Spin conditions in density-matrix bounds: MoH, (7e, 7o)

The bond length is set to 1.72 Å. H is the Coulomb Hamiltonian of 7 electrons in the 7 natural orbitals of a CASSCF/def2-SVP (core potential on Mo) solution, averaged equally over ⁶A₁ and ⁴A₁, with 4 inner orbitals (2 a₁, 1 b₁, 1 b₂) kept full. This finite model is defined by its integrals in double precision, and its lower bounds say nothing about the continuum.

Orbitals (C2v labels; main atomic weights):
1 (a₁): σ; H 1s 66%, Mo 4d 23%
2 (a₁), 3 (a₂): Mo 4dδ
4 (b₁), 5 (b₂): Mo 4dπ
6 (a₁): σ on Mo; Mo 5s 66%, Mo 4d 33%
7 (a₁): σ*; Mo 4d 37%, H 1s 33%

The determinant Φ with occupations |2111110⟩ and unpaired spins up lies at −68.0752 hartree. E is H's lowest sextet eigenvalue, in millihartree (mEh) from there, and −E will be called the correlation energy. How much does each way of imposing the spin tighten the lower bound, and can the bounds order the sextet and the quartet of this H?

Energy bounds are rounded outwards (lower ones down, upper ones up). The gaps and percentages that follow come from the printed numbers, and are rounded up where marked ≤.

⟨H⟩ is linear in the one- and two-electron density matrices (the moments), so its minimum under conditions that every state obeys is a lower bound, here certified in interval arithmetic. The minimizing moments are called the optimum. With annihilators a, occupations n = a†a and their total N, ⟨B†B⟩ ≥ 0 for any linear combination B of monomials aa (D), a†a† (Q) or a†a (G). For aaa (T1) or a†aa (T2), the three-electron terms cancel in ⟨B†B + BB†⟩ ≥ 0. T2′ is ⟨B†B + CC†⟩ ≥ 0, where C is of type a†aa and B adds single annihilators to it.

Full CI (18 ⁶A₁ functions) gives a state Ψ with the leading weights |2111110⟩ 0.9649, |0111112⟩ 0.0197, |1111111⟩ 0.0137, |1111102⟩ 0.0010, |2111101⟩ 0.0007 and occupations 1.946, 1.000, 1.000, 1.000, 1.000, 0.998, 0.056. Ψ proves E ≤ −24.706 and is numerically exact, so a lower bound's gap to that is its own slack. The lowest doublet (²A₁, led by |2111110⟩ 0.930, |0111112⟩ 0.018) is at most 97.5, the lowest quartet (⁴A₁, led by |2111110⟩ 0.970, |0111112⟩ 0.019) is at most 49.986 and the lowest octet (⁸A₁, led by |1111111⟩ 1.00) is at most 247.6.

With only ⟨X(N − 7)⟩ = 0, for X = 1 or a†a, every spin is admitted. ⟨X(S_z − 5/2)⟩ = 0 admits every S ≥ 5/2. ⟨S²⟩ = 35/4 on spin-averaged moments admits mixtures, such as 7/12 quartet and 5/12 octet (7/12×15/4 + 5/12×63/4 = 35/4). Those trial states give 7/12×49.986 + 5/12×247.6 ≈ 132.3, which is above E, so this mixture does no harm. One can also fix ⟨S²⟩ together with any S_z of the sextet. In the top component, S_z = 5/2, which is Ψ's and has 6 ↑ and 1 ↓ electrons, ⟨S₋S₊⟩ = 35/4 − 5/2×7/2 = 0, so ⟨XS₊⟩ = 0 as well.

Lower bounds on E, with gaps over the correlation energy (– was not run):
imposed | moments | DQG | DQG+T1 | DQG+T1+T2′ | seconds | ⟨S²⟩ at DQG
no spin | 215 | −27.90 (13%) | −25.141 (1.8%) | −24.708 (≤ 0.0081%) | 0.2/0.5/1.9 | 8.77
S², averaged | 215 | −27.90 (13%) | −24.776 (0.28%) | −24.708 (≤ 0.0081%) | 0.2/0.4/2.0 | 8.75
S_z = 5/2 alone | 513 | −24.707 (≤ 0.0041%) | −24.707 (≤ 0.0041%) | – | 0.6/1.0 | 8.75
S², S_z = 1/2 | 513 | −27.35 (11%) | −24.770 (0.26%) | – | 0.7/1.3 | 8.75
S², S_z = 3/2 | 513 | −26.557 (7.5%) | −24.738 (0.13%) | – | 0.7/1.4 | 8.75
S², S_z = 5/2, S₊ | 513 | −24.707 (≤ 0.0041%) | −24.707 (≤ 0.0041%) | −24.707 (≤ 0.0041%) | 0.5/0.9/4.3 | 8.75

The top component closes 99.97% of the averaged DQG gap. In a true sextet, the projection theorem gives that component's n↑, n↓ = n/2 ± 2/7 ⟨s·S⟩ for an orbital with occupation n and spin s. At the DQG optima (uncertified):
orbital | n↑, n↓ in Ψ | top component | averaged n | averaged ⟨s·S⟩ | implied n↑, n↓
1 | 0.975, 0.970 | 0.975, 0.970 | 1.934 | 0.023 | 0.974, 0.960
2 | 0.999, 0.001 | 0.999, 0.001 | 0.999 | 1.756 | 1.001, −0.002
3 | 0.999, 0.001 | 0.999, 0.001 | 0.999 | 1.756 | 1.001, −0.002
4 | 0.999, 0.001 | 0.999, 0.001 | 0.998 | 1.758 | 1.001, −0.003
5 | 0.999, 0.001 | 0.999, 0.001 | 0.998 | 1.758 | 1.001, −0.003
6 | 0.997, 0.002 | 0.997, 0.002 | 1.006 | 1.693 | 0.987, 0.019
7 | 0.030, 0.026 | 0.030, 0.026 | 0.065 | 0.008 | 0.035, 0.030
No sextet has n₂↓ = −0.002, n₃↓ = −0.002, n₄↓ = −0.003 or n₅↓ = −0.003.

With averaged moments, the DQG optimum violates T1, for example on orbitals 1 [σ], 6 [σ on Mo] and 7 [σ*]. For B = a₇↑a₆↑a₁↑ (braces are anticommutators), {B†, B} = n₁↑n₆↑n₇↑ + (1−n₁↑)(1−n₆↑)(1−n₇↑) = 1 − n₁↑ − n₆↑ − n₇↑ + n₁↑n₆↑ + n₁↑n₇↑ + n₆↑n₇↑ has the mean 0.003 in the averaged Ψ, but −0.008 in that optimum.

With averaged moments, the DQG optimum violates T2, for example on orbitals 6 [σ on Mo] and 7 [σ*]. For B = a†₇↓a₇↑a₆↑, {B†, B} = n₆↑n₇↑(1−n₇↓) + (1−n₆↑)(1−n₇↑)n₇↓ = n₇↓ + n₆↑n₇↑ − n₆↑n₇↓ − n₇↑n₇↓ has the mean 0.006 in the averaged Ψ, but −0.009 in that optimum.

The quartet is bounded with averaged moments and ⟨S²⟩ = 15/4. With the top component's bounds and the two trial energies, that encloses its height above the sextet.
conditions | quartet ≥ | at least | at most
DQG | 15.9 | 15.9 − (−24.706) = 40.606 | 49.986 − (−24.707) = 74.693
DQG+T1 | 31.99 | 31.99 − (−24.706) = 56.696 | 49.986 − (−24.707) = 74.693
DQG+T1+T2′ | 46.78 | 46.78 − (−24.706) = 71.486 | 49.986 − (−24.707) = 74.693
DQG proves that the sextet is the lower of the two in these orbitals, and the last rung pins the splitting to a width of 3.207, or 4.3% of the trial energies' difference.